Exact dimer ground states of a spin-(½, ½, 1, 1) chain with two dimers per cell

Each cell n ∈ ℤ has spins aₙ, bₙ, cₙ and dₙ of lengths ½, ½, 1 and 1 (ħ = 1), in that order. With Tₙ = aₙ + bₙ and Uₙ = cₙ + dₙ,

H = D + λV, D = Σₙ [0.5 Tₙ² + 0.5 Uₙ²], V = Σₙ [dₙ·Tₙ₊₁ − dₙ·Tₙ + 2 bₙ₊₁·Tₙ − aₙ·Uₙ].

Singlets on these dimers have energy 0. Bracket the range −λ₋ ≤ λ ≤ λ₊ in which no state is lower.

Bounds are rounded outwards (lower ones down, upper ones up), but values after ≈ are rounded to the nearest. Percentages come from the printed bounds.

If C is a spin, or a sum of spins, outside a dimer of total spin T, and has length at most ℓ, then −r T²/2 ≤ C·T ≤ ℓ T²/2, with r = 1 for ℓ = ½ and ℓ + 1 otherwise, the triplet being the worst case. H ≥ 0 as long as each dimer's term in D pays for its terms in λV.

For λ > 0, the terms of V, grouped by dimer, obey (dₙ₋₁ + bₙ₊₁)·Tₙ + bₙ₊₁·Tₙ − dₙ·Tₙ ≥ −(5/2 + 1 + 1) Tₙ²/2 and −aₙ·Uₙ ≥ −(1/2) Uₙ²/2, so λ₊ ≥ 2/9. H is also the sum of the translates of

(1/3) T₁² + (1/6) T₂² + 0.5 U₁² + λ[d₁·T₂ − d₁·T₁ + 2 b₂·T₁ − a₁·U₁],

which on a₁…b₂ first turns negative at |λ| = 0.3273 for total spin 0, 0.3380 for 1, 0.5605 for 2 and 0.9975 for 3 (and no sooner for any other), so λ₊ ≥ 0.327.

Any state with ⟨λV⟩ < 0 wins once |λ| > ⟨D⟩/|⟨V⟩|. Trial states that gained little or nothing are left out. As a product state that repeats every cell, couple a₁ with b₂ to a singlet, so that ⟨a₁·b₂⟩ = −3/4; couple c₁ with d₁ to a singlet, so that ⟨c₁·d₁⟩ = −2. Per cell this has ⟨D⟩ = 3/4 and ⟨V⟩ = −3/2, so λ₊ ≤ 1/2. The best state of a finite run, with singlets elsewhere, gives λ₊ ≤ 0.4921 on c₁…b₃ (total spin 1) and 0.4627 on a₁…b₃ (0). Matrix-product states of bond dimension χ give λ₊ ≤ 1.4232/3.3065 ≤ 0.4305 (χ = 4), 0.9932/2.6639 ≤ 0.3729 (χ = 8), 0.9211/2.4953 ≤ 0.3692 (χ = 16) and 0.9304/2.5242 ≤ 0.3686 (χ = 32). Sharing each term among its copies in a cluster, equally or optimally, gives these lower bounds on λ₊:

best cluster tried of each length | equal shares | optimized | short of 0.3686 by | time
a₁…b₂ | 0.313 | 0.327 | 11% | 0.05 s
d₁…b₃ | 0.241 | 0.331 | 10% | 0.07 s
a₁…d₂ | 0.316 | 0.3389 | 8.1% | 0.2 s
d₁…d₃ | 0.2509 | 0.339 | 8.0% | 2 s
a₁…b₃ | 0.324 | 0.3529 | 4.3% | 5 s

So 0.3529 ≤ λ₊ ≤ 0.3686. The lower bound comes from the row a₁…b₃, and the upper from the state with χ = 32, by separate certificates that are not printed.

For λ < 0, the terms of −V, grouped by dimer, obey dₙ·Tₙ − (dₙ₋₁ + bₙ₊₁)·Tₙ − bₙ₊₁·Tₙ ≥ −(2 + 3/2 + 1/2) Tₙ²/2 and aₙ·Uₙ ≥ −Uₙ²/2, so λ₋ ≥ 1/4. H is also the sum of the translates of

0.375 T₁² + 0.125 T₂² + 0.5 U₁² + λ[d₁·T₂ − d₁·T₁ + 2 b₂·T₁ − a₁·U₁],

which on a₁…b₂ first turns negative at |λ| = 0.5807 for total spin 0, 0.4504 for 1, 0.6193 for 2 and 1.1706 for 3 (and no sooner for any other), so λ₋ ≥ 0.45.

As a product state that repeats every two cells, couple a₁ + c₁ (spin 3/2) with d₁ to total spin ½, pointing up, so that ⟨a₁·d₁⟩ = −5/6, ⟨c₁·d₁⟩ = −5/3, ⟨aᶻ₁⟩ = 5/18, ⟨cᶻ₁⟩ = 5/9 and ⟨dᶻ₁⟩ = −1/3; likewise a₂ + c₂ with d₂, pointing down; point b₁, b₂ up. Per cell this has ⟨D⟩ = 13/12 and ⟨V⟩ = 95/54, so λ₋ ≤ 117/190 ≈ 0.6158. Finite runs give λ₋ ≤ 0.5410 on c₁…b₃ (total spin 1) and 0.5348 on a₁…b₃ (1). Matrix-product states give λ₋ ≤ 0.8474/1.6577 ≤ 0.5112 (χ = 8), 0.5470/1.0991 ≤ 0.4977 (χ = 16) and 0.5284/1.0660 ≤ 0.4957 (χ = 32). Clusters give these lower bounds on λ₋:

best cluster tried of each length | equal shares | optimized | short of 0.4957 by | time
a₁…b₂ | 0.381 | 0.450 | 9.2% | 0.05 s
a₁…c₂ | 0.381 | 0.450 | 9.2% | 0.07 s
a₁…d₂ | 0.445 | 0.459 | 7.4% | 0.2 s
a₁…a₃ | 0.445 | 0.459 | 7.4% | 0.8 s
a₁…b₃ | 0.403 | 0.473 | 4.6% | 4 s

So 0.473 ≤ λ₋ ≤ 0.4957. The lower bound comes from the row a₁…b₃, and the upper from the state with χ = 32, by separate certificates that are not printed.